Raising a lower bound with batches of operators: two C–H σ bonds and one empty orbital of methylborane with its C–H5 bond stretched to 2.10 Å

Methylborane (CH₅B, SMILES CB), with its C–H5 bond stretched from 1.09 to 2.10 Å. Bond lengths in Å: C–H3 1.09. We keep 4 electrons in 5 atom-centred combinations of RHF/cc-pVDZ orbitals, and freeze the other 12. They are 1 = sp(C→H3), 2 = s(H3), 3 = sp(C→H5), 4 = s(H5), 5 = p(B).

Let a_p and b_p remove an up and a down electron from orbital p, and E_pq = a_p†a_q + b_p†b_q. Then H = Σ h_pq E_pq + ½ Σ (pq|rs) (E_pq E_rs − δ_qr E_ps) is defined by these rounded integrals, with h_pq = h_qp and (pq|rs) = (qp|rs) = (rs|pq). Any others are set to zero. That can drop small repulsion integrals, apart from their mean field, which we add to h. With that and the rounding, this H is only a model of the active space. Energies are in millihartree.
h11 = −1722, h22 = −1400, h33 = −1566, h44 = −1187, h55 = −775, h12 = −426, h13 = −83, h14 = −1, h15 = −50, h23 = 22, h24 = −10, h25 = −1, h34 = −66, h35 = −38, h45 = −1
(11|11) = 811, (11|22) = 501, (11|33) = 594, (11|44) = 246, (11|55) = 278, (22|22) = 806, (22|33) = 363, (22|44) = 194, (22|55) = 214, (33|33) = 623, (33|44) = 296, (33|55) = 275, (44|44) = 623, (44|55) = 169, (55|55) = 486
(12|12) = 16, (13|13) = 59, (15|15) = 2, (23|23) = 7, (34|34) = 8, (35|35) = 2
(11|12) = 5, (11|13) = 7, (11|15) = −6, (11|24) = −3, (11|34) = −30, (11|35) = −10, (22|12) = 28, (22|13) = −2, (22|14) = 2, (22|23) = −27, (22|24) = −8, (22|25) = −4, (22|34) = −9, (22|35) = −5, (33|12) = −14, (33|13) = 21, (33|15) = −5, (33|23) = 12, (33|34) = −20, (33|35) = −3, (44|12) = −2, (44|13) = 19, (44|15) = −2, (44|23) = 8, (44|24) = 2, (44|34) = −11, (44|35) = 2, (44|45) = −2, (55|12) = −3, (55|13) = −13, (55|23) = 3, (55|34) = −4, (55|35) = −4, (55|45) = −2
(12|23) = −4, (12|34) = 2, (13|14) = −6, (13|15) = −5, (13|34) = 3

E₀ is the lowest energy of this finite-basis H for N↑ = 2 up and N↓ = 2 down electrons. Write u_p = a_p†a_p and d_p = b_p†b_p for the occupations. ⟨H⟩ is linear in the moments, the expectation values of normal-ordered products, which make up the reduced density matrices (RDMs). As H is real, we can take the state to be real, so that a product and its adjoint have the same moment. We also average every state over exchanging up and down, so that ⟨d1⟩ = ⟨u1⟩ and so on. Minimizing ⟨H⟩ over all values of the moments that meet a chosen set of necessary conditions is a semidefinite program, and gives a lower bound (the variational 2-RDM method, or bootstrap).

The N-representability conditions that we impose are:
- Sum rules: ⟨(N↑ − 2)X⟩ = ⟨(N↓ − 2)X⟩ = 0, where X is 1, a_p†a_q or b_p†b_q.
- The square O†O has ⟨O†O⟩ ≥ 0 for every real combination O of the operators in a chosen basis, so that their moment matrix ⟨A†B⟩ is positive semidefinite. It has a block for each way of changing N↑ and N↓, up to exchanging them: a†a (with b†b and 1), a†b, aa, ba, a†a†, a†b†, a and a†. Complete blocks give the P (pair), Q (hole pair) and G (particle–hole) conditions.

For a cubic operator O, the three-body terms cancel in the anticommutator {O†, O} = O†O + OO†, which we take as its square. So ⟨{O†, O}⟩ ≥ 0 is one more condition on the same moments (Erdahl). Cubic operators in the basis get blocks of their own, with entries ⟨{A†, B}⟩. The blocks are a†aa (with b†ba) and b†aa, which if complete give the T2 condition, and aaa and baa, which give T1.

This H is small enough to diagonalize, so we do that first. To make a trial state, we take the main kets of the exact lowest state, and optimize and round their amplitudes. This trial state, which we don't normalize, gives an upper bound. In its kets, pq creates the singlet pair a_p†b_q† + a_q†b_p†, and pp creates a_p†b_p†.
ψ = 500|12 34⟩ + 461|11 34⟩ + 360|22 34⟩ + 323|11 44⟩ + 299|12 44⟩ + 219|12 33⟩ + 195|11 33⟩ + 189|22 44⟩ + 173|22 33⟩ + 78|11 45⟩ + 72|12 45⟩ + 53|15 34⟩ + 52|25 34⟩ + 51|22 45⟩ − 50|11 24⟩ + 37|12 35⟩ + 32|11 35⟩ + 31|14 22⟩ + 28|15 44⟩ + 25|22 35⟩ + 24|25 33⟩ + 24|25 44⟩ + 23|13 24⟩ + 23|15 33⟩ − 18|33 44⟩ − 14|11 23⟩ − 14|24 33⟩ − 9|15 24⟩ + 9|23 45⟩ + 8|13 45⟩ + 7|23 44⟩ + 6|13 22⟩ − 6|14 55⟩ − 6|24 55⟩ − 6|33 45⟩ − 5|11 22⟩ + 5|13 25⟩ − 3|13 55⟩ − 3|23 55⟩ + 2|12 55⟩ + 2|34 55⟩
Its energy is U ≈ −4546.025, and its correlation energy, counted from the determinant of its most occupied natural orbitals, is 66. The orbitals hold 1.11, 0.88, 0.91, 1.07 and 0.03 electrons. By the gap we mean U minus the lower bound, and by a gain or loss a rise or fall of the lower bound. We also use E₀ to judge our progress and decide when to stop.

We start with every linear and quadratic operator in the basis. The bound is then −4547.528.

For a large molecule, one solve for each operator is too slow, so here we add batches of up to 5. A candidate is an operator or small group that would give its block a negative eigenvalue at the minimizer, and its square is that of the lowest eigenvector. In each round we shortlist up to 80 candidates, by cheap estimates that use ψ. Choices are made before rounding, and ties or very near ties are broken arbitrarily. Gains, losses and computed bounds follow from the rounded gaps, so a very small gain or loss shows as zero. Moments, matrix entries, weights and other diagnostics are each rounded from unrounded values, so they can disagree in the last digits, or show as zero when small. Numbers are computed in floating point unless they are called proved. Proved bounds are rounded outwards, and the windows between them come from the printed numbers, as do percentages. By the minimizer we mean the optimal moments, taken near their analytic centre if they aren't unique.

If a square averages to −v at the minimizer, forcing it up to zero should raise the bound by about kv²/2, where k is its stiffness. A new operator often gains more than that, since it allows other squares too. One extra solve gives the stiffness of every square: 1/k = gᵀ(∇²Φ)⁻¹g, where g is the gradient of that average with respect to the independent moments, and Φ = −μ Σ log det is the interior-point solver's barrier, summed over the blocks and scalar inequalities, at the central path's point with μ = gap/200.

Candidates can overlap, if they push the minimizer the same way. With C_ij = g_iᵀ(∇²Φ)⁻¹g_j, the overlap of two is C_ij/√(C_ii C_jj), and a batch's joint estimate is the maximum of w·v − wᵀCw/2 over weights w ≥ 0. We fill batches in several ways: by violation per operator, by estimate per operator, by whatever adds most to the joint estimate per operator, and by estimate within each of the two most promising blocks, if that gives a full batch that is new. We then solve again for each batch and keep the best. The gains of single candidates and pairs are shown only for comparison, and the pairs are mostly those with the lowest and highest overlaps.

The dual solution is a certificate: it writes ⟨H⟩ as the bound plus nonnegative terms, such as weighted squares. A term's slack is its value in ψ, so the slacks add up to the gap and show where the bound, or ψ, falls short. In a tight certificate, an operator's square can therefore have a large weight only if the operator nearly annihilates ψ. A certificate's split into squares isn't unique, so squares that we quote in different places can come from different splits.

Round 1. The gap is 1.503.
Terms with most slack, taking at most one from each block: the square of u2 + d2 + 0.99 u1 − 1.1 + … with weight 93 has 0.33; the square of a2a1 + 0.16 a5a1 + 0.13 a4a3 + 0.07 a3a2 + … with weight 425 has 0.12; the square of b3a3 + 0.88 b5a5 + 0.86 b3a1 + 0.86 b1a3 + … with weight 20 has 0.11.
The candidates in any of the batches:
add | lowest eigenvector of the enlarged matrix | eigenvalue −v | eigenvector's square in ψ | k | kv²/2 | gain
b3a4a1, b4a4a2, b1a4a3, b2a4a3 | 0.8 b1a4a3 + 0.6 b2a4a3 − 0.3 b4a4a2 + 0.2 b3a4a1 | −0.00079 | 0.00045 | 280000 | 0.087 | 0.108
The batches:
filled by | candidates | sum of estimates | joint estimate | gain
most violated | b3a4a1, b4a4a2, b1a4a3, b2a4a3 | 0.087 | 0.088 | 0.108
highest estimates | b3a4a1, b4a4a2, b1a4a3, b2a4a3 | 0.087 | 0.088 | 0.108
best joint estimate | b3a4a1, b4a4a2, b1a4a3, b2a4a3 | 0.087 | 0.088 | 0.108
We keep b3a4a1, b4a4a2, b1a4a3 and b2a4a3. To see why b4a4a2 and b3a4a1 go together, note that b4a4a2|12 44⟩ = b3a4a1|11 34⟩. These kets have amplitudes 299 and 461 in ψ, so they cancel in b4a4a2 − 0.65 b3a4a1. Its square averages to 0.016 in ψ, against 0.10 for b4a4a2 alone. The new certificate has b3a4a1 in the square of b1a4a3 + 0.71 b2a4a3 − 0.34 b4a4a2 + 0.21 b3a4a1, with weight 123, and its cross terms with b3a4a1 supply 52 of the coefficient 118 of ⟨a1†b3†b1a3⟩ in ⟨H⟩.

Round 2. The gap is 1.395.
The off-diagonal moments that lower the minimizer's energy most, relative to ψ, are ⟨a1†b3†b1a3⟩ = −0.016 (−0.010 in ψ; coefficient 118 in ⟨H⟩, counting every term with this moment), ⟨a1†b1†b3a3⟩ = −0.0053 (−0.0028 in ψ; coefficient 118 in ⟨H⟩), ⟨a1†b1†b4a3⟩ = 0.010 (0.003 in ψ; coefficient −24 in ⟨H⟩) and ⟨u1a3†a4⟩ = 0.2287 (0.2275 in ψ; coefficient −96 in ⟨H⟩).
The candidates in any of the batches:
add | eigenvector | −v | in ψ | k | kv²/2 | gain
b1a2a1, b2a2a1, b1a3a1, b4a3a2 | 0.5 b1a4a3 − 0.5 b1a2a1 − 0.5 b2a2a1 + 0.4 b2a4a3 + … | −0.00069 | 0.00076 | 540000 | 0.13 | 0.154
b3a3a1, b4a4a1, b3a3a2, b4a3a2 | 0.6 b1a4a3 + 0.5 b4a4a1 + 0.4 b2a4a3 − 0.3 b3a3a2 + … | −0.0010 | 0.00063 | 100000 | 0.050 | 0.084
b1a5a4 | 0.9 b1a4a3 + 0.3 b2a4a3 − 0.2 b4a4a2 − 0.08 b1a5a4 + … | −0.00028 | 0.00040 | 1200000 | 0.047 | 0.057
Some pairs of them:
one | other | overlap | gain from both
b1a2a1, b2a2a1, b1a3a1, b4a3a2 | b1a5a4 | 0.23 | 0.285
b3a3a1, b4a4a1, b3a3a2, b4a3a2 | b1a5a4 | 0.14 | 0.124
The batches:
filled by | candidates | sum of estimates | joint estimate | gain
most violated | b1a5a4; b3a3a1, b4a4a1, b3a3a2, b4a3a2 | 0.097 | 0.082 | 0.124
highest estimates | b1a5a4; b1a2a1, b2a2a1, b1a3a1, b4a3a2 | 0.177 | 0.15 | 0.285
best joint estimate | b1a5a4; b1a2a1, b2a2a1, b1a3a1, b4a3a2 | 0.177 | 0.15 | 0.285
We keep b1a2a1, b2a2a1, b1a3a1, b4a3a2 and b1a5a4. The new certificate has b4a3a2 in the square of b1a4a3 − 0.58 b2a2a1 − 0.57 b1a2a1 − 0.03 b4a3a2 + …, with weight 274, and its cross terms with b4a3a2 supply −9.3 of the coefficient −24 of ⟨a1†b1†b4a3⟩ in ⟨H⟩.

Round 3. The gap is 1.110.
Slack in each block or other part of the certificate, leaving out any that rounds to zero: a†a 0.58, a†b 0.04, aa 0.10, ba 0.18, a†b† 0.04, baa 0.17.
Terms with most slack: the square of u4 + d4 − 0.61 u1 − 0.61 d1 + … with weight 175 has 0.26; the square of b1a4a3 − 0.58 b2a2a1 − 0.57 b1a2a1 + 0.21 b2a4a3 + … with weight 274 has 0.17; the square of a2a1 + 0.48 a4a3 + 0.13 a5a1 + 0.11 a3a2 + … with weight 431 has 0.08.
The candidates in any of the batches:
add | eigenvector | −v | in ψ | k | kv²/2 | gain
b2a3a1 | 0.7 b1a2a1 + 0.6 b2a2a1 − 0.4 b1a4a3 + 0.04 b2a3a1 + … | −0.00037 | 0.00023 | 1300000 | 0.089 | 0.097
b1a4a1 | 0.6 b1a4a3 − 0.5 b1a2a1 − 0.5 b2a2a1 − 0.03 b1a4a1 + … | −0.00014 | 0.00035 | 2800000 | 0.027 | 0.041
b4a4a1 | 0.8 b1a4a3 + 0.3 b2a4a3 − 0.3 b4a4a2 + 0.2 b4a4a1 + … | −0.000073 | 0.00033 | 680000 | 0.002 | 0.004
b1a5a1 | 0.8 b1a2a1 − 0.4 b1a4a3 − 0.3 b2a4a3 + 0.1 b1a5a1 + … | −0.00033 | 0.00029 | 540000 | 0.029 | 0.042
b2a5a1 | 0.7 b2a2a1 − 0.5 b1a2a1 + 0.3 b2a4a3 + 0.1 b2a5a1 + … | −0.00019 | 0.00039 | 380000 | 0.007 | 0.007
b1a3a2 | 0.6 b1a2a1 + 0.6 b2a2a1 − 0.4 b1a4a3 + 0.05 b1a3a2 + … | −0.00036 | 0.00024 | 1400000 | 0.091 | 0.098
b1a4a2 | 0.9 b1a4a3 − 0.2 b1a2a1 − 0.2 b4a4a2 − 0.05 b1a4a2 + … | −0.00018 | 0.00023 | 1300000 | 0.021 | 0.041
b2a5a2 | 0.7 b1a2a1 − 0.5 b1a4a3 − 0.4 b2a2a1 + 0.1 b2a5a2 + … | −0.00022 | 0.00036 | 520000 | 0.013 | 0.019
Some pairs of them:
one | other | overlap | gain from both
b2a3a1 | b1a3a2 | 0.96 | 0.099
b4a4a1 | b1a5a1 | −0.18 | 0.055
b1a5a1 | b2a5a2 | 0.92 | 0.043
b2a5a1 | b1a3a2 | 0.15 | 0.103
The batches:
filled by | candidates | sum of estimates | joint estimate | gain
most violated | b2a3a1; b1a3a2; b1a5a1; b2a5a2; b2a5a1 | 0.229 | 0.10 | 0.121
highest estimates | b1a3a2; b2a3a1; b1a5a1; b1a4a1; b1a4a2 | 0.257 | 0.13 | 0.169
best joint estimate | b1a3a2; b1a4a2; b1a5a1; b4a4a1; b2a3a1 | 0.232 | 0.14 | 0.166
We keep b2a3a1, b1a4a1, b1a5a1, b1a3a2 and b1a4a2.

Round 4. The gap is 0.941.
The candidates in any of the batches:
add | eigenvector | −v | in ψ | k | kv²/2 | gain
b3a2a1, b3a5a2 | 0.9 b3a2a1 − 0.3 b2a2a1 − 0.3 b1a3a2 + 0.2 b2a3a1 + … | −0.00092 | 0.00024 | 190000 | 0.080 | 0.137
b5a2a1 | 0.7 b2a2a1 − 0.5 b1a2a1 + 0.3 b2a4a3 + 0.1 b5a2a1 + … | −0.000083 | 0.00017 | 2400000 | 0.008 | 0.010
b3a3a1 | 0.8 b1a2a1 + 0.4 b2a2a1 + 0.2 b3a3a1 + 0.1 b1a3a2 + … | −0.00026 | 0.00027 | 670000 | 0.023 | 0.041
b3a3a1, b4a4a1, b3a3a2 | 0.6 b4a4a1 + 0.5 b1a4a3 − 0.4 b3a3a2 − 0.4 b3a3a1 + … | −0.0010 | 0.00036 | 88000 | 0.044 | 0.095
b4a4a1 | 0.7 b2a2a1 − 0.4 b1a4a3 − 0.4 b2a4a3 − 0.3 b4a4a1 + … | −0.00025 | 0.00050 | 210000 | 0.007 | 0.010
b2a5a1 | 0.9 b2a2a1 − 0.3 b1a4a3 + 0.3 b2a4a3 + 0.09 b2a5a1 + … | −0.000076 | 0.00016 | 3200000 | 0.009 | 0.013
b3a3a2 | 0.6 b2a2a1 + 0.5 b1a2a1 + 0.5 b1a4a3 − 0.2 b3a3a2 + … | −0.00031 | 0.00031 | 550000 | 0.026 | 0.037
Some pairs of them:
one | other | overlap | gain from both
b3a2a1, b3a5a2 | b5a2a1 | −0.05 | 0.154
b5a2a1 | b2a5a1 | 0.73 | 0.021
b3a3a1 | b3a3a2 | 0.49 | 0.067
b4a4a1 | b2a5a1 | −0.07 | 0.022
The batches:
filled by | candidates | sum of estimates | joint estimate | gain
most violated | b3a2a1, b3a5a2; b3a3a1, b4a4a1, b3a3a2 | 0.124 | 0.11 | 0.224
highest estimates | b3a2a1, b3a5a2; b3a3a2; b3a3a1; b2a5a1 | 0.138 | 0.10 | 0.223
best joint estimate | b3a2a1, b3a5a2; b3a3a1; b5a2a1; b4a4a1 | 0.118 | 0.11 | 0.197
We keep b3a2a1, b3a3a1, b4a4a1, b3a3a2 and b3a5a2. Note that (b3a2a1)†|25 34⟩ = (b3a5a2)†|12 34⟩. These kets have amplitudes 52 and 500 in ψ, so they cancel in the adjoint of b3a2a1 − 0.1 b3a5a2. Its square averages to 0.00081 in ψ, against 0.0031 for b3a2a1 alone. The new certificate has b3a5a2 in the square of b3a2a1 − 0.22 b2a2a1 − 0.17 b1a3a2 − 0.1 b3a5a2 + …, with weight 321, and its cross terms with b3a5a2 supply −63 of the coefficient −200 of ⟨a1†a5⟩ in ⟨H⟩.

Round 5. The gap is 0.717.
Slack by part: a†a 0.34, a†b 0.06, aa 0.05, ba 0.11, a†b† 0.02, baa 0.14.
Terms with most slack: the square of u4 + d4 − 0.39 u1 − 0.57 + … with weight 102 has 0.12; the square of b1a2a1 + 0.87 b4a4a1 − 0.59 b1a4a3 − 0.5 b3a3a1 + … with weight 63 has 0.05; the square of a2a1 + 0.63 a4a3 + 0.21 a5a1 + 0.14 a3a2 + … with weight 236 has 0.05.
The candidates in any of the batches:
add | eigenvector | −v | in ψ | k | kv²/2 | gain
b2a5a1 | 0.8 b2a2a1 − 0.5 b3a2a1 + 0.2 b4a4a1 + 0.1 b2a5a1 + … | −0.00010 | 0.000060 | 3600000 | 0.018 | 0.030
b3a5a1 | 0.6 b4a4a1 − 0.4 b3a2a1 + 0.4 b1a2a1 − 0.1 b3a5a1 + … | −0.000090 | 0.00022 | 2100000 | 0.009 | 0.014
b4a5a1 | 0.7 b4a4a1 − 0.4 b3a3a1 − 0.3 b2a2a1 + 0.04 b4a5a1 + … | −0.00011 | 0.00022 | 3000000 | 0.018 | 0.018
b2a3a2 | 0.5 b1a2a1 − 0.4 b3a3a2 + 0.4 b2a3a2 + 0.3 b1a3a2 + … | −0.00025 | 0.00021 | 240000 | 0.008 | 0.016
b5a3a2 | 0.6 b3a3a2 + 0.5 b3a2a1 − 0.3 b2a4a3 + 0.1 b5a3a2 + … | −0.00039 | 0.00031 | 300000 | 0.023 | 0.048
b2a5a3 | 0.6 b1a3a2 − 0.5 b2a3a1 − 0.4 b3a3a2 + 0.08 b2a5a3 + … | −0.00026 | 0.00010 | 690000 | 0.023 | 0.029
b4a5a3 | 0.7 b4a4a1 − 0.3 b2a2a1 − 0.3 b4a3a2 + 0.04 b4a5a3 + … | −0.00025 | 0.00036 | 750000 | 0.023 | 0.031
b3a5a4 | 0.7 b4a4a1 − 0.3 b2a2a1 − 0.3 b4a3a2 + 0.04 b3a5a4 + … | −0.00026 | 0.00038 | 820000 | 0.028 | 0.035
b4a5a4 | 0.7 b4a4a1 − 0.3 b4a3a2 − 0.3 b2a2a1 − 0.08 b4a5a4 + … | −0.00026 | 0.00036 | 710000 | 0.024 | 0.036
Some pairs of them:
one | other | overlap | gain from both
b2a5a1 | b4a5a1 | −0.08 | 0.054
b2a5a1 | b3a5a4 | 0.09 | 0.064
b4a5a3 | b3a5a4 | 0.97 | 0.037
b4a5a3 | b4a5a4 | 0.98 | 0.044
The batches:
filled by | candidates | sum of estimates | joint estimate | gain
most violated | b5a3a2; b4a5a4; b2a5a3; b3a5a4; b2a3a2 | 0.106 | 0.044 | 0.135
highest estimates | b3a5a4; b4a5a4; b2a5a3; b4a5a3; b5a3a2 | 0.121 | 0.044 | 0.105
best joint estimate | b3a5a4; b4a5a1; b2a5a1; b2a5a3; b3a5a1 | 0.096 | 0.085 | 0.170
We keep b2a5a1, b3a5a1, b4a5a1, b2a5a3 and b3a5a4.

Round 6. The gap is 0.547.
The candidates in any of the batches:
add | eigenvector | −v | in ψ | k | kv²/2 | gain
b4a2a1 | 0.8 b4a2a1 − 0.5 b3a2a1 − 0.3 b1a2a1 − 0.2 b2a2a1 + … | −0.00034 | 0.000078 | 340000 | 0.020 | 0.030
b2a3a2 | 0.4 b1a2a1 + 0.4 b2a3a2 + 0.4 b1a3a2 − 0.3 b3a3a2 + … | −0.00016 | 0.000090 | 350000 | 0.004 | 0.012
b2a3a2, b5a3a2 | 0.5 b3a2a1 + 0.4 b2a3a2 − 0.4 b1a3a1 + 0.3 b1a3a2 + … | −0.00043 | 0.00013 | 210000 | 0.019 | 0.039
b5a3a2 | 0.6 b3a2a1 + 0.4 b3a3a2 + 0.4 b2a2a1 + 0.1 b5a3a2 + … | −0.00025 | 0.00017 | 330000 | 0.010 | 0.020
b5a4a2 | 0.7 b4a4a1 − 0.4 b2a2a1 − 0.3 b4a3a2 + 0.04 b5a4a2 + … | −0.000093 | 0.00019 | 2400000 | 0.010 | 0.016
b3a4a3 | 0.7 b3a4a3 + 0.5 b1a4a3 − 0.3 b4a4a1 + 0.1 b3a4a1 + … | −0.00028 | 0.000083 | 420000 | 0.016 | 0.039
b4a4a3 | 0.8 b4a4a3 + 0.4 b4a4a1 + 0.4 b1a4a3 − 0.2 b3a3a1 + … | −0.00032 | 0.000077 | 310000 | 0.016 | 0.025
b1a5a3 | 0.7 b2a4a3 + 0.5 b1a4a3 − 0.3 b4a4a2 + 0.1 b1a5a3 + … | −0.00016 | 0.00014 | 450000 | 0.006 | 0.015
Some pairs of them:
one | other | overlap | gain from both
b4a2a1 | b4a4a3 | 0.50 | 0.066
b2a3a2 | b1a5a3 | −0.13 | 0.029
b5a3a2 | b5a4a2 | 0.34 | 0.038
b5a3a2 | b3a4a3 | 0.05 | 0.056
The batches:
filled by | candidates | sum of estimates | joint estimate | gain
most violated | b4a2a1; b4a4a3; b3a4a3; b5a3a2; b2a3a2 | 0.066 | 0.038 | 0.148
highest estimates | b4a2a1; b3a4a3; b4a4a3; b5a4a2; b5a3a2 | 0.072 | 0.040 | 0.146
best joint estimate | b4a2a1; b2a3a2, b5a3a2; b3a4a3; b1a5a3 | 0.061 | 0.053 | 0.124
We keep b4a2a1, b2a3a2, b5a3a2, b3a4a3 and b4a4a3.

Round 7. The gap is 0.399.
Terms with most slack: the square of u2 + d2 − 0.99 u1 − 0.99 d1 + … with weight 131 has 0.07; the square of b3a3 + 0.71 b4a4 − 0.44 b4a3 − 0.44 b3a4 + … with weight 123 has 0.040.
The candidates in any of the batches:
add | eigenvector | −v | in ψ | k | kv²/2 | gain
b4a3a1 | 0.6 b3a3a2 − 0.5 b4a4a2 − 0.3 b4a3a1 + 0.2 b1a4a3 + … | −0.00013 | 0.00010 | 1000000 | 0.008 | 0.013
b5a3a1 | 0.6 b4a4a1 − 0.3 b1a4a3 − 0.3 b3a4a3 − 0.1 b5a3a1 + … | −0.00011 | 0.000064 | 2000000 | 0.012 | 0.013
b2a4a1 | 0.4 b3a3a2 + 0.4 b2a4a1 − 0.3 b1a4a2 + 0.3 b3a2a1 + … | −0.00012 | 0.00010 | 1300000 | 0.009 | 0.018
b5a5a1 | 0.5 b3a2a1 + 0.4 b1a2a1 + 0.4 b4a2a1 + 0.03 b5a5a1 + … | −0.000067 | 0.000045 | 1400000 | 0.003 | 0.008
b2a4a2 | 0.4 b2a4a2 − 0.4 b1a4a1 − 0.4 b3a3a2 + 0.3 b2a3a1 + … | −0.00022 | 0.000082 | 640000 | 0.015 | 0.027
b3a4a2 | 0.6 b4a4a1 − 0.4 b4a2a1 − 0.4 b3a3a1 − 0.3 b3a4a2 + … | −0.00018 | 0.000091 | 840000 | 0.014 | 0.020
b5a4a2 | 0.6 b4a4a1 + 0.3 b3a2a1 + 0.3 b3a3a2 + 0.05 b5a4a2 + … | −0.00012 | 0.000086 | 1800000 | 0.013 | 0.017
b4a5a3 | 0.5 b4a4a3 − 0.5 b1a4a3 + 0.5 b4a4a1 + 0.09 b4a5a3 + … | −0.000091 | 0.000073 | 1900000 | 0.008 | 0.016
Some pairs of them:
one | other | overlap | gain from both
b4a3a1 | b5a5a1 | −0.13 | 0.026
b4a3a1 | b3a4a2 | 0.50 | 0.029
b5a3a1 | b5a5a1 | −0.03 | 0.024
b5a3a1 | b4a5a3 | 0.46 | 0.026
The batches:
filled by | candidates | sum of estimates | joint estimate | gain
most violated | b2a4a2; b3a4a2; b4a3a1; b5a4a2; b2a4a1 | 0.059 | 0.026 | 0.061
highest estimates | b2a4a2; b5a4a2; b3a4a2; b5a3a1; b2a4a1 | 0.063 | 0.031 | 0.062
best joint estimate | b2a4a2; b4a5a3; b3a4a2; b5a5a1; b5a3a1 | 0.052 | 0.037 | 0.079
We keep b5a3a1, b5a5a1, b2a4a2, b3a4a2 and b4a5a3.

Round 8. The gap is 0.320.
The candidates in any of the batches:
add | eigenvector | −v | in ψ | k | kv²/2 | gain
b5a2a1 | 0.5 b5a2a1 + 0.4 b4a2a1 + 0.4 b3a2a1 + 0.3 b2a3a2 + … | −0.00015 | 0.000094 | 470000 | 0.005 | 0.009
b4a3a1 | 0.5 b3a4a1 − 0.4 b4a3a1 + 0.4 b1a4a3 − 0.3 b4a2a1 + … | −0.00013 | 0.000048 | 560000 | 0.005 | 0.008
b5a4a1 | 0.5 b4a3a2 − 0.4 b3a4a2 + 0.3 b1a4a1 + 0.1 b5a4a1 + … | −0.00010 | 0.000056 | 800000 | 0.004 | 0.010
b5a4a2 | 0.5 b4a3a2 − 0.4 b3a4a2 + 0.4 b4a2a1 − 0.1 b5a4a2 + … | −0.00011 | 0.000047 | 910000 | 0.006 | 0.010
b1a5a2 | 0.5 b3a2a1 + 0.3 b2a4a2 − 0.3 b1a5a2 − 0.3 b1a2a1 + … | −0.000085 | 0.000079 | 660000 | 0.002 | 0.006
b4a5a2, b3a5a3, b5a5a3 | 0.5 b4a4a3 − 0.4 b3a3a2 + 0.4 b3a5a3 + 0.3 b3a4a3 + … | −0.00016 | 0.00015 | 570000 | 0.007 | 0.022
b3a5a3 | 0.8 b4a4a3 + 0.3 b4a2a1 + 0.3 b3a4a3 + 0.1 b3a5a3 + … | −0.000035 | 0.000040 | 6600000 | 0.004 | 0.006
Some pairs of them:
one | other | overlap | gain from both
b5a2a1 | b5a4a1 | 0.05 | 0.019
b5a2a1 | b4a5a2, b3a5a3, b5a5a3 | −0.21 | 0.034
b4a3a1 | b5a4a2 | 0.75 | 0.017
b5a4a1 | b5a4a2 | 0.84 | 0.016
The batches:
filled by | candidates | sum of estimates | joint estimate | gain
most violated | b5a2a1; b4a3a1; b5a4a2; b5a4a1; b1a5a2 | 0.022 | 0.011 | 0.038
highest estimates | b5a2a1; b5a4a2; b4a3a1; b3a5a3; b5a4a1 | 0.024 | 0.014 | 0.036
best joint estimate | b5a2a1; b4a3a1; b4a5a2, b3a5a3, b5a5a3 | 0.017 | 0.020 | 0.041
We keep b5a2a1, b4a3a1, b4a5a2, b3a5a3 and b5a5a3.

With 39 operators added, the bound is −4546.304 and the gap is 0.279. We stop here to keep the program small.

To judge what completing one block would gain, we can add up kv²/2 over the negative eigenvectors that it would have at the last minimizer:
block | lowest eigenvalue | Σ kv²/2 | gain
a†aa | −0.00090 | 0.89 | 0.245
b†aa | −0.00029 | 0.16 | 0.123
aaa | 0 | 0 | 0.000
baa | −0.00021 | 0.051 | 0.096
Completing every cubic block would leave a gap of 0.033.

Call an orbital full if it holds over 1.5 electrons in ψ, empty if under 0.5, and otherwise half-full. This is what the bound loses when a whole class of operators is taken out of the basis, leaving aside the constant and any linear operators:
takes electrons from | puts them into | operators | loss
half-full, half-full, half-full | – | 23 | 1.224
empty, half-full, half-full | – | 14 | 0.415
empty, empty, half-full | – | 2 | 0.031

The sum-of-squares certificate for the conditions that we chose, rounded to rational numbers and verified in exact arithmetic, proves E₀ ≥ −4546.305. These are some of its main squares:
weight | operator | slack
388 | b1a2a1 + 0.83 b2a2a1 + 0.36 b3a2a1 − 0.28 b3a4a3 + … | 0.013
286 | b3a2a1 − 0.53 b2a2a1 + 0.28 b3a4a3 + 0.24 b1a4a3 + … | 0.014
235 | b1a3a2 − 0.92 b2a3a1 + 0.3 b2a2a1 + 0.21 b1a4a3 + … | 0.010
204 | b4a4a3 + 0.41 b4a4a1 − 0.24 b3a3a1 + 0.19 b4a2a1 + … | 0.009
159 | b4a2a1 − 0.42 b4a4a1 + 0.27 b2a2a1 − 0.26 b2a4a3 + … | 0.010
116 | b3a3a2 − 0.61 b4a4a2 + 0.54 b1a4a1 − 0.49 b2a4a2 + … | 0.014
Note that (b1a3a2)†|12 34⟩ = (b2a3a1)†|12 34⟩ and (b1a3a2)†|13 24⟩ = −(b2a3a1)†|12 34⟩. In ψ, |12 34⟩ and |13 24⟩ have amplitudes 500 and 23, so they cancel in the adjoint of b1a3a2 − 0.95 b2a3a1. Its square averages to 0.0057 in ψ, against 0.28 for b1a3a2 alone.
Note that (b4a4a2)†|12 33⟩ = (b3a3a2)†|12 44⟩. These kets have amplitudes 219 and 299 in ψ, so they cancel in the adjoint of b4a4a2 − 0.73 b3a3a2. Its square averages to 0.020 in ψ, against 0.10 for b4a4a2 alone.

With the trial state, we have proved −4546.305 ≤ E₀ ≤ −4546.025, a window of 0.280, or 0.42% of ψ's correlation energy. Our earlier diagonalization gave E₀ ≈ −4546.057, so the lower bound is off by 0.248 and the upper by 0.032.